Moment hierarchy for the spin-2 Heisenberg model on a partly bond-decorated ruby lattice, J = (1, 0.8)

Spins 2 sit on the infinite ruby lattice with an extra site on each bond of one kind. Its 2D cell has twelve sites (A1 to A6, B1 to B6), and A6(0,1) is A6 shifted by (0,1) cells. Each cell's 18 bonds form two symmetry classes:
class 1, J₁ = 1: A1–B1, A1–B2, A2–B3, A2–B4, A3–B2, A3–B6, A4–B4, A4–B5, A5–B1, A5–B6, A6–B3, A6–B5 (making hexagons)
class 2, J₂ = 0.8: A1–A2, A1–A6(0,1), A2–A3(−1,0), A3–A4(0,1), A4–A5, A5–A6(1,0) (original bonds, making hexagons)
H = Σ J Sᵢ·Sⱼ counts each bond once, with ħ = 1. Bound the ground-state energy per site, e.

Bounds and proved ranges are rounded outwards (lower ends down, upper ends up), and a tiny safety margin can shift even round values. Gaps and percentages come from the printed numbers.

Let c₁, c₂ be the means of ⟨S·S⟩ over each class. Then e = c₁ + 0.4 c₂. Squares give a first bound. Their four-spin terms cancel by S×S = iS, and an unbonded pair is given its extreme S·S.
Let S be A1's spin, and L₁ the sum over B1, B2 and L₂ the sum over A2, A6(0,1). For U = −6.36 S − 2L₁ − 0.76 L₂ + iS×(L₁ + 0.38 L₂) and V = 12.72 + S·(L₁ + 0.38 L₂),
  0 ≤ U†·U + V² = 404.496 + 58.6 S·L₁ + 23.446 S·L₂ + 10L₁² + 7.6 L₁·L₂ + 1.444 L₂².
On average S·L₁ = 2c₁, S·L₂ = 2c₂, L₁² ≤ 20, L₁·L₂ ≤ 16 and L₂² ≤ 20, so 117.2 c₁ + 46.892 c₂ ≥ −754.976.
Multiplying by 0.00853 gives e ≥ −6.43995 + R, with the remainder R = 0.00029 c₁ + 0.00002 c₂ (rounded away from zero). Since c₁ ≥ −6 and c₂ ≥ −6, R ≥ −0.00186. So e ≥ −6.4419.

Any state bounds e from above. These repeat a unit along the given cell vectors, perhaps with commuting or disjoint gates on top, so that interval arithmetic can evaluate them on the infinite lattice.
optimized unit | repeated by | e ≤
twelve unentangled spins | (1,0) (0,1) | −5.6 + 10⁻⁶
twelve spins with 18 commuting gates exp(−iθSᶻSᶻ), one a bond, in local axes | (1,0) (0,1) | −6.0655
two 6-site clusters | (1,0) (0,1) | −6.0275
four 6-site clusters joined by six 2-site gates | (1,0) (1,−2) | −6.0856

The matrix ⟨P†Q⟩ over any list of operators is positive semidefinite in every state. A ground state averaged over symmetries keeps its energy, so entries can be equated under translations and 12 point operations, and many vanish or coincide by spin symmetries and time reversal. Optimizing over the remaining entries, or moments, is a semidefinite program, whose dual certificate is verified in interval arithmetic. Lists are centred on A1 and B1, with 1 included, and reach is the sum of an operator's sites' distances from the centre, in bonds. For example, with A1, B1, A2 as sites 0 to 2, the matrix's real part, summed over components, includes
P \ Q | S₀ | S₁ | S₂ | iS₀×S₁ | iS₀×S₂
S₀ | 6 | c₁ | c₂ | −c₁ | −c₂
S₁ | c₁ | 6 | ⟨S₁·S₂⟩ | c₁ | 0
S₂ | c₂ | ⟨S₁·S₂⟩ | 6 | 0 | c₂
iS₀×S₁ | −c₁ | c₁ | 0 | 36 − c₁ − ⟨(S₀·S₁)²⟩ | 6⟨S₁·S₂⟩ − Re⟨(S₀·S₁)(S₀·S₂)⟩
iS₀×S₂ | −c₂ | 0 | c₂ | 6⟨S₁·S₂⟩ − Re⟨(S₀·S₁)(S₀·S₂)⟩ | 36 − c₂ − ⟨(S₀·S₂)²⟩

rung | operators added (how many at each centre) | moments | e ≥ | relative gap to −6.0856 | uncertified c₁, c₂ | seconds
1 | Sᵢ to reach 1 (5+3) | 7 | −8.4001 | 38% | −6.00, −6.00 | <0.1
2 | Sᵢ to reach 4 (42+36) | 92 | −8.4001 | 38% | −6.00, −6.00 | <0.1
3 | Sᵢ·Sⱼ on bonds to reach 5 (28+22) | 175 | −8.4001 | 38% | −6.00, −6.00 | <0.1
4 | Sᵢ×Sⱼ on bonds to reach 5 (28+22) | 327 | −6.2768 | 3.1% | −4.62, −4.13 | 0.2
5 | rank-2 SᵢSⱼ on bonds to reach 5 (28+22) | 327 | −6.2768 | 3.1% | −4.62, −4.13 | 0.3
6 | products of spins two steps apart to reach 2 (42+21) | 765 | −6.2220 | 2.2% | −4.60, −4.05 | 0.7
7 | three-spin products to reach 3 (56+28) | 1369 | −6.2084 | 2.0% | −4.59, −4.05 | 2
8 | Sᵢ to reach 7 (121+112); Sᵢ·Sⱼ on bonds to reach 7 (50+42); Sᵢ×Sⱼ on bonds to reach 9 (82+66); rank-2 SᵢSⱼ on bonds to reach 7 (50+42); products of spins two steps apart to reach 4 (120+87) | 4379 | −6.1903 | 1.7% | −4.57, −4.04 | 51
Rank 2 is the symmetric traceless part of the tensor product, and pairs two steps apart get all three products. Three-spin products live on connected triples, as Sᵢ(Sⱼ·Sₖ) and Sᵢ·(Sⱼ×Sₖ). The levels of a two-arm star require 2c₂ ≥ −10, but rungs 1, 2 and 3 have −12.00, −12.00 and −12.00. Rung 4 has −8.26. Here and below, a list inherits the bound of any list that it contains, where that is higher than its own solve gave.

Starting from rung 7's −6.2084, each group of operators is either dropped or extended by one shell, and the extensions' gains were used to choose rung 8:
operators | e ≥ if dropped | next reach (how many) | moments | e ≥ if extended
Sᵢ | −6.2609 | 5 (65+54) | 1686 | −6.2017
Sᵢ·Sⱼ on bonds | −6.2138 | 7 (50+42) | 1535 | −6.2084
Sᵢ×Sⱼ on bonds | −6.2540 | 7 (50+42) | 1701 | −6.2016
rank-2 SᵢSⱼ on bonds | −6.2084 | 7 (50+42) | 1867 | −6.2084
products of spins two steps apart | −6.2223 | 4 (120+87) | 2205 | −6.2046
three-spin products | −6.2220 | 5 (80+52) | 2040 | −6.2072
Dropping Sᵢ costs most, 0.0525 or 43% of that rung's gap.

Rung 8 raises the −6.4419 worked out above to −6.1903, with a separate certificate that isn't printed. So −6.1903 ≤ e ≤ −6.0856, which is 0.4856 to 0.5903 below the unentangled state's −5.6. Quantum Monte Carlo on 768 sites at temperature 1/20 gives an uncertified −6.1678 ± 0.0013, 21% of the way from the lower bound to the upper. Minimizing and maximizing a mean under rung 7 and e ≤ −6.0856 bounds it too.
symmetry-averaged mean | rung 8, uncertified | best trial state | proved range
c₁ | −4.575 | −4.567 | −4.753 to −4.293
c₂ | −4.039 | −3.797 | −4.481 to −3.332
S·S on A1–A3 (2 steps) | 3.694 | not run | 2.950 to 3.986
S·S on A1–B4 (2 steps) | 3.663 | not run | 2.977 to 3.960
S·S on A1–B6 (3 steps) | −3.702 | not run | −4.425 to −2.710
S·S on A1–A4 (3 steps) | −3.505 | not run | −4.222 to −2.486
S·S on A1–B5 (4 steps) | 3.533 | not run | not run

At other values of J₂, rung 7 and a state with commuting gates, its repeating unit and angles chosen afresh for each row, give these bounds, beside the rung's uncertified means:
J₂ | e ≥ | e ≤ | relative gap | c₁ | c₂ | S·S on A1–A3
0.2 | −5.0884 | −4.8900 | 4.1% | −4.77 | −3.14 | 3.72
0.4 | −5.4317 | −5.2691 | 3.1% | −4.70 | −3.65 | 3.73
0.6 | −5.8103 | −5.6622 | 2.6% | −4.64 | −3.90 | 3.72
1 | −6.6195 | −6.4768 | 2.2% | −4.54 | −4.16 | 3.69
1.2 | −7.0398 | −6.8942 | 2.1% | −4.50 | −4.24 | 3.67
1.6 | −7.9001 | −7.7428 | 2.0% | −4.42 | −4.35 | 3.62